Ground-state conditions on ⟨X⟩ for the transverse-field Ising antiferromagnet on the simplex-decorated hyperoctagon lattice, J = (1, 1), h = 1.5

Spins 1/2 with Pauli matrices X, Y, Z sit on the infinite hyperoctagon lattice with every site replaced by a fully connected group of sites, one for each of its bonds. Its 3D cell has twelve sites (A1 to A12), and A11(0,0,1) is A11 shifted by (0,0,1) cells. Each cell's 18 bonds form two symmetry classes:
class 1, J₁ = 1: A1–A9, A1–A11, A2–A3, A2–A4, A3–A4, A5–A7, A5–A8, A6–A10, A6–A12, A7–A8, A9–A11, A10–A12 (making triangles)
class 2, J₂ = 1: A1–A2, A3–A5, A4–A6, A7–A11(0,0,1), A8–A10(−1,0,0), A9–A12(0,1,0) (making dimers)
H = Σ J ZᵢZⱼ − h Σ Xᵢ counts each bond once, with h = 1.5. Bound x, the mean of ⟨X⟩ over the sites, from both sides, for every periodic state that has the least energy per site, e.

Bounds and ranges are rounded outwards (lower ends down, upper ends up). Widths and percentages come from the printed numbers.

Let z₁, z₂ be the means of ⟨ZZ⟩ over each class and x that of ⟨X⟩ over the sites. Then e = z₁ + 0.5 z₂ − 1.5 x. A ground state is stationary, ⟨[H, O]⟩ = 0 for any local O. It is also stable, ⟨P†[H, P]⟩ ≥ 0, as no local operator P can lower its energy (Bratteli–Kishimoto–Robinson). Both conditions are linear in the state, so they survive averaging over symmetries.

Call A1 site 0 and its neighbours A9, A11, A2 sites 1 to 3. Then
  [H, Z₀]/2i = 1.5 Y₀
  [H, Y₀]/2i = −1.5 Z₀ − X₀Z₁ − X₀Z₂ − X₀Z₃
For P = aZ₀ + ibY₀, stability reads a²(1.5 x) + 2ab(1.5) + b²(1.5 x − 2z₁ − z₂) ≥ 0 for all real a and b. So x > 0 and, since |⟨ZZ⟩| ≤ 1, the determinant gives 1.5 x² + 3x ≥ 1.5. That alone proves x ≥ 0.414.
Stationarity of Y₀Z₁, with equivalent strings merged, is
  −x + 1.5 ⟨Y₀Y₁⟩ − 1.5 z₁ − ⟨X₀Z₁Z₂⟩ − ⟨X₀Z₁Z₃⟩ = 0.

Any state bounds e from above. These repeat a unit along the given cell vectors, perhaps with commuting or disjoint gates on top, so that interval arithmetic can evaluate them on the infinite lattice.
optimized unit | repeated by | e ≤
24 unentangled spins | (1,1,0) (1,0,1) (0,1,1) | −1.5426
twelve spins with 18 commuting gates exp(−iθSᶻSᶻ), one a bond, in local axes | (1,0,0) (0,1,0) (0,0,1) | −1.6880
one 15-site and one 9-site cluster | (1,1,0) (1,0,1) (0,1,1) | −1.6645
one 12-site cluster joined by three 4-site gates | (1,0,0) (0,1,0) (0,0,1) | −1.7066

The matrix ⟨P†Q⟩ over any list of operators is positive semidefinite in every state. A ground state averaged over symmetries keeps its energy, so entries can be equated under translations and 24 point operations, and many vanish or coincide by spin symmetries and time reversal. Optimizing over the remaining entries, or moments, is a semidefinite program, whose dual certificate is verified in interval arithmetic. The list is centred on A1, with 1 included, and reach is the sum of an operator's sites' distances from the centre, in bonds. This positivity uses X, Y, Z to reach 5 (102); H's own bond strings to reach 6 (17); other Pauli strings on bonds to reach 4 (72); products of spins two steps apart to reach 3 (72). Stability uses X, Y, Z to reach 3 (42); bond strings to reach 2 (36). The equations come from those short products O of two listed operators whose commutator needs no new moment. Each row minimizes and maximizes x, and also e where no trial energy is assumed.
row | constraints | moments | equations | x | width, of the possible 2 | e | seconds for x
1 | positivity, and e at most the unentangled state's | 1294 | 0 | 0.569 to 0.999 | 22% | ≥ −1.7104 | 3
2 | positivity, and e at most the best trial state's | 1294 | 0 | 0.842 to 0.910 | 3.4% | ≥ −1.7104 | 5
3 | positivity and stationarity, with no trial state | 1294 | 55 | −0.801 to 0.885 | 84% | −1.7104 to 1.8961 | 4
4 | row 3, and stability for P on one site | 1294 | 55 | 0.713 to 0.885 | 8.6% | −1.7104 to −1.5250 | 4
5 | row 3, and stability for sums of one-site operators | 1294 | 55 | 0.777 to 0.885 | 5.4% | −1.7104 to −1.6242 | 5
6 | row 5, with bond strings in those sums | 1405 | 105 | 0.872 to 0.885 | 0.65% | −1.7104 to −1.7052 | 8
7 | row 6 without stationarity | 1405 | 0 | 0.861 to 0.890 | 1.5% | −1.7104 to −1.7039 | 8
8 | row 6, and e at most the best trial state's | 1405 | 105 | 0.872 to 0.885 | 0.65% | ≥ −1.7104 | 7
9 | row 8 with longer lists | 3596 | 482 | 0.877 to 0.882 | 0.25% | ≥ −1.7101 | 59

Row 9 takes H's own bond strings to reach 8 (27); other Pauli strings on bonds to reach 5 (120); three-spin products to reach 2 (81) for positivity and X, Y, Z to reach 5 (102); bond strings to reach 3 (72) for stability. The trial energy alone (row 2) leaves a window of 0.068, stability and stationarity alone (row 6) leave 0.013, and together (row 8) they leave 0.013. With no wavefunction at all, the conditions prove e ≤ −1.7052, which beats the unentangled state but not the best one.

The rows' certificates aren't printed. Row 9 gives the best lower bound on e, and a trial state the best upper one. So −1.7101 ≤ e ≤ −1.7066, which is 0.1640 to 0.1675 below the unentangled state's −1.5426. Diagonalizing 12 sites with periods (1,0,0) (0,1,0) (0,0,1) gives an uncertified −1.7116, which the lower bound rules out for the infinite lattice.
The result is 0.877 ≤ x ≤ 0.882, from row 9. The unentangled state has 0.827, which is ruled out, and the best trial state has 0.887, which is ruled out. Row 8 also bounds other symmetry-averaged means:
mean | proved range
z₁ | −0.218 to −0.210
z₂ | −0.363 to −0.340
ZZ on A1–A3 (2 steps apart) | 0.091 to 0.115
ZZ on A1–A5 (3 steps apart) | −0.080 to −0.024
ZZ on A1–A8(0,0,−1) (3 steps apart) | −0.087 to 0.018
ZZ on A1–A8 (4 steps apart) | −0.039 to 0.081

At other fields, row 6 needs no trial state to give:
h | x | e | width of e's range, relative to its lower end
0.5 | 0.378 to 0.620 | −0.9759 to −0.7984 | 18%
1 | 0.695 to 0.796 | −1.2967 to −1.2563 | 3.1%
2 | 0.926 to 0.929 | −2.1634 to −2.1625 | 0.042%
2.5 | 0.951 to 0.952 | −2.6339 to −2.6335 | 0.015%
3.5 | 0.973 to 0.975 | −3.5985 to −3.5983 | 0.0056%